An electron in a layer with an electric field and a Robin wall: Temple and Lehmann bounds

In effective atomic units, H = −½ d²/dz² + 5z acts in the 1D continuum region 0 < z < 1, with ψ = 0 at z = 0 and ∂ψ/∂z = ½ψ at z = 1. The electric force is 5, towards the left wall. Enclose E, the lowest level.

Bounds, including intermediate ones, are rounded outwards (lower ones down, upper ones up). Gaps and percentages come from the printed numbers.

If E < ρ ≤ E₂, the second level, then (H − E)(H − ρ) ≥ 0. That gives Temple's E ≥ ⟨H⟩ − variance/(ρ − ⟨H⟩) whenever ⟨H⟩ < ρ. Since 5z ≥ 0, and the second level without it is at least 10.59, E₂ ≥ 10.59. Rounding down, take ρ = 10.5.

Put z = x and write ψ = f(x). On 0 < x < 1,
  Hf = [−f″ + 10x f]/2.
The measure is dx, and f needs f(0) = 0 and f′(1) = ½f(1). The first three basis functions are
  f₁ = 3x − x²,  Hf₁ = 1 + 15x² − 5x³
  f₂ = 5x² − 3x³,  Hf₂ = −5 + 9x + 25x³ − 15x⁴
  f₃ = 7x³ − 5x⁴,  Hf₃ = −21x + 30x² + 35x⁴ − 25x⁵
i, j | ⟨fᵢ, fⱼ⟩ | ⟨fᵢ, Hfⱼ⟩ | ⟨Hfᵢ, Hfⱼ⟩
1, 1 | 17/10 | 29/4 | 449/14
1, 2 | 29/20 | 179/28 | 245/8
2, 2 | 9/7 | 1763/280 | 1121/28
1, 3 | 131/105 | 317/56 | 535/18
2, 3 | 191/168 | 89/15 | 20413/504
3, 3 | 37/36 | 14887/2520 | 9391/198

Alone, f₁ has ⟨H⟩ = 145/34 ≈ 4.2647 and variance 0.677830. Subtracting 0.677830/6.2353 ≈ 0.109 gives E ≥ 4.155.
The 2×2 secular equation 3262ε² − 58254ε + 187395 = 0 has roots 4.2088 and 13.650 (rounded up), so E ≤ 4.2088. Lehmann's vector, which maximizes the Temple bound, is near
  f = 9f₁ − f₂ = 27x − 14x² + 3x³,
  Hf = 14 − 9x + 135x² − 70x³ + 15x⁴,
with ⟨H⟩ = 133973/31608 ≈ 4.23858 and variance 0.51838. Subtracting 0.51838/6.2614 ≈ 0.08279 gives E ≥ 4.1557.
The 3×3 secular equation 2636ε³ − 142218ε² + 1831420ε − 5377543 = 0 has roots 4.1988, 13.346 and 36.409 (rounded up), so E ≤ 4.1988. Lehmann's vector is near
  f = 6f₁ + f₂ − 2f₃ = 18x − x² − 17x³ + 10x⁴,
  Hf = 1 + 51x + 30x² − 5x³ − 85x⁴ + 50x⁵,
with ⟨H⟩ = 524287/124756 ≈ 4.202499 and variance 0.04346. Subtracting 0.04346/6.298 ≈ 0.006901 gives E ≥ 4.19559.

More polynomials close the gap, which is given relative to Δ = E₂ − E ≈ 9.02:
functions | Ritz upper | Temple with Ritz's vector | Lehmann lower | gap/Δ | seconds
1 | 4.27 | 4.15 | 4.15 | 0.013 | 0.002
2 | 4.209 | 4.105 | 4.157 | 0.0058 | 0.002
3 | 4.1988 | 4.1935 | 4.1959 | 3.2e-4 | 0.003
4 | 4.198420 | 4.198393 | 4.198396 | 2.7e-6 | 0.004
6 | 4.19841863 | 4.19841810 | 4.19841834 | 3.2e-8 | 0.008

The lower bound that each floor gives, with three functions (the last is min Hψ/ψ for a polynomial with one node):
floor | ρ | Lehmann
potential's minimum | 10.59 | 4.19605
local energy | 13.21 | 4.19836
At ρ = 10.5, raising the lower bound from 4.1959 to 4.19841834 closes 87% of the 3-function gap.

The lowest level of H + gz is concave in g, with slope ⟨z⟩. Local-energy bounds put it above 4.26638 at g = 0.1, above 4.13035 at g = −0.1 and below 4.19842 at g = 0. The two chords give 0.6796 ≤ ⟨z⟩ ≤ 0.6807.